Replacing the long-range repulsion in a nine-dot piece of the triangular lattice by a short-range lower bound

The dots, with one orbital each, lie on a triangular grid:

   1   2   3   4
 5   6       7   8
           9

The 12 nearest-neighbour bonds are 1–2–3–4, 5–6, 7–8, 1–5, 1–6, 2–6, 3–7, 4–7, 4–8 and 7–9. The Hamiltonian is H = −t Σ hᵢⱼ + U Σ nᵢ↑nᵢ↓ + Σ Vᵢⱼnᵢnⱼ, where hᵢⱼ = Σσ (c†ᵢσ cⱼσ + h.c.) hops along a bond. Here t = 1 and U = 8, so energies are in units of t. The last sum has each pair of dots once. At r spacings apart, Vᵢⱼ is 1.6/r rounded to 0.01.

E₀ is the lowest energy of this finite extended Hubbard model with three electrons. How much of the repulsion can a short-range model keep, while staying below it as an operator?

Bounds are rounded outwards (lower ones down, upper ones up), and the uniform repulsion W is rounded down. Errors come from the printed numbers.

Up to one-body terms the repulsion is ½Σᵢⱼ Vᵢⱼnᵢnⱼ, with Vᵢᵢ = U. Some of its rows are:
dot 1: 8.00, 1.60, 0.80, 0.53, 1.60, 1.60, 0.60, 0.44, 0.60
dot 2: 1.60, 8.00, 1.60, 0.80, 0.92, 1.60, 0.92, 0.60, 0.80
dot 3: 0.80, 1.60, 8.00, 1.60, 0.60, 0.92, 1.60, 0.92, 0.92
dot 4: 0.53, 0.80, 1.60, 8.00, 0.44, 0.60, 1.60, 1.60, 0.80
dot 5: 1.60, 0.92, 0.60, 0.44, 8.00, 1.60, 0.53, 0.40, 0.60
dot 6: 1.60, 1.60, 0.92, 0.60, 1.60, 8.00, 0.80, 0.53, 0.92
dot 7: 0.60, 0.92, 1.60, 1.60, 0.53, 0.80, 8.00, 1.60, 1.60
dot 8: 0.44, 0.60, 0.92, 1.60, 0.40, 0.53, 1.60, 8.00, 0.92

Put xᵢ = nᵢ − ρᵢ, with ρ = (0.37, 0.26, 0.35, 0.43, 0.31, 0.33, 0.46, 0.36, 0.13) rounded from the density of H's numerical ground state, so that Σxᵢ = 0; all eigenvalues below are on such neutral vectors. If V − W is positive semidefinite on them, dropping ½x·(V − W)x can only lower the energy. This is Onsager's argument, and it leaves the repulsion W and a one-body potential. The simpler model's ground state, tried in the full H, also gives an upper bound. A uniform on-site W can be as large as V's least eigenvalue, 5.813, whose charge pattern is (0.27, −0.54, 0.55, −0.25, −0.23, 0.22, −0.34, 0.23, 0.09). With W = 5.81, the dropped term's mean in H's numerical ground state is spread over V's eigenvectors as follows.

eigenvalue v | ⟨x²⟩ along it | ½(v − 5.81)⟨x²⟩
5.813 | 0.3199 | 0.0005
6.071 | 0.3142 | 0.041
6.179 | 0.3298 | 0.061
6.365 | 0.3156 | 0.088
6.633 | 0.2870 | 0.118
7.339 | 0.1999 | 0.153
7.603 | 0.1957 | 0.175
9.973 | 0.0879 | 0.183

A small semidefinite program then chooses, for each of two ranges, a W that is positive semidefinite on neutral vectors and makes that mean nearly least, and V − W ⪰ 0 is checked exactly after rounding. The table has each entry where some W isn't 0.

dot or pair | V | W on-site | W up to one bond
1 | 8.00 | 6.29 | 7.40
2 | 8.00 | 5.29 | 6.35
3 | 8.00 | 5.53 | 6.79
4 | 8.00 | 6.16 | 7.12
5 | 8.00 | 5.92 | 7.48
6 | 8.00 | 6.31 | 6.68
7 | 8.00 | 5.88 | 7.24
8 | 8.00 | 6.08 | 6.98
9 | 8.00 | 6.42 | 6.89
1–2 | 1.60 | 0 | 0.57
1–5 | 1.60 | 0 | 1.13
1–6 | 1.60 | 0 | 0.75
2–3 | 1.60 | 0 | 0.48
2–6 | 1.60 | 0 | 0.29
3–4 | 1.60 | 0 | 0.64
3–7 | 1.60 | 0 | 0.68
4–7 | 1.60 | 0 | 0.84
4–8 | 1.60 | 0 | 0.70
5–6 | 1.60 | 0 | 0.80
7–8 | 1.60 | 0 | 0.83
7–9 | 1.60 | 0 | 0.77

Each interacting model's energy is certified by Cholesky factorization in every spin sector, in about 0.04 s. The best determinant found gives −3.942, which is 0.594 above the last row's upper bound. Errors are measured from that bound, as shares of this correlation energy.

W | largest eigenvalue of V − W | dropped term's mean in H's state | Σ⟨nᵢ↑nᵢ↓⟩ in the simpler model | E₀ ≥ | E₀ ≤ | lower bound's error
none (Hartree) | 9.97 | 6.774 | 0.24 | −12.255 | −2.860 | 1299%
uniform on-site | 4.16 | 0.820 | 0.07 | −5.441 | −4.423 | 152%
on-site | 3.93 | 0.652 | 0.07 | −5.275 | −4.430 | 124%
up to one bond | 1.28 | 0.155 | 0.06 | −4.699 | −4.528 | 27%
all of V | 0.00 | 0.000 | 0.06 | −4.537 | −4.536 | –

Cutting V off in the fluctuations x, while keeping the one-body potential, isn't safe. Taking U alone or U and the bonds' Vᵢⱼ as W leaves least eigenvalues of −2.19 and −2.19 in V − W, and gives energies of about −3.155 and −4.369, both above E₀.